Relaxation rate of a birth–death process with self-repressed production

A count n = 0, 1, 2, … rises by one at rate b(n) = 40/(n + 1) (self-repressed production) and falls by one at rate d(n) = n + 0.2n(n − 1) (decay + pairwise competition). Bound the generator's gap Δ, with no cut-off on n.

Bounds are rounded outwards (lower ones down, upper ones up), and the constant B in Hardy's inequality is rounded up. Percentages come from the printed bounds.

For any observable f, the differences f(n+1) − f(n) decay under a tridiagonal matrix whose row n is −d(n), a(n) = b(n) + d(n+1), −b(n+1). Constants drop out, so its lowest level is Δ. A positive trial vector with successive ratios v(n) gives Chen's Barta-type bound Δ ≥ inf κ(n), κ = a(n) − d(n)/v(n−1) − b(n+1)v(n).
With v = 1, κ = (2n³ + 11n² + 19n + 210)/[5(n + 1)(n + 2)], and runs 21, 121/15, 77/15, 4.2, 59/15, 83/21, 144/35, …. Its least value is at n = 4, so Δ ≥ 59/15.

From π(n+1)/π(n) = b(n)/d(n+1), the equilibrium π runs 0.00017, 0.0069, 0.058, 0.183, 0.286, 0.255, 0.141, 0.052, 0.014, 0.0026, …, with median 4. Hardy's inequality gives Δ ≥ 1/(4B), where B is the largest product of a tail's probability and the resistance Σ1/(πb) between it and the median. From the unrounded π, the largest on each side are 0.2482 × 0.5454 for n ≤ 3 and 0.2107 × 1.025 for n ≥ 6. So Δ ≥ 1/(4 × 0.216) ≥ 1.15.

To force κ ≥ x, take p(n) = b(n+1)v(n) from the pivots p(n) = a(n) − x − b(n)d(n)/p(n−1):
n | b | d | a | p at x = 4.1, rounded down | at 4.3, up
0 | 40 | 0 | 41 | 36.9 | 36.7
1 | 20 | 1 | 22.4 | 17.7 | 17.6
2 | 40/3 | 2.4 | 263/15 | 11.6 | 11.5
3 | 10 | 4.2 | 16.4 | 8.67 | 8.45
4 | 8 | 6.4 | 17 | 6.99 | 6.65
5 | 20/3 | 9 | 56/3 | 5.98 | 5.35
6 | 40/7 | 12 | 739/35 | – | 4
7 | 5 | 15.4 | 24.2 | – | 0.65
8 | 40/9 | 19.2 | 1253/45 | – | −107
As p(5) ≥ b(6), continue with v = 1. Then κ(6 + j) − 4.1 ≥ (4j³ + 53j² + 119j + 8)/[10(j + 7)(j + 8)] ≥ 0, so Δ ≥ 4.1. The pivot −107 shows that a finite block has a level at or below 4.3, so Δ ≤ 4.3.

The same two tests, with x optimized:
pivots kept | tail v | Δ ≥ | Δ ≤ | width over the best upper bound | seconds
2 | 1 | 3.93 | 21.4 | 417% | 0.07
3 | 1 | 3.93 | 13.6 | 231% | 0.08
5 | 21/20 | 4.095 | 6.66 | 61% | 0.08
7 | 1 | 4.176 | 4.59 | 9.9% | 0.09
9 | 1 | 4.1870 | 4.212 | 0.60% | 0.08
10 | 1 | 4.18806 | 4.1919 | 0.092% | 0.09
12 | 1 | 4.18825 | 4.18830 | 0.0012% | 0.09

So 4.18825 ≤ Δ ≤ 4.18830, a width of 0.0012% of the upper bound. Hardy reaches 27% of that bound, and v = 1 reaches 94%. The test function n has ⟨b⟩/Var n ≈ 7.882/1.874, about 1.00 times that bound (uncertified).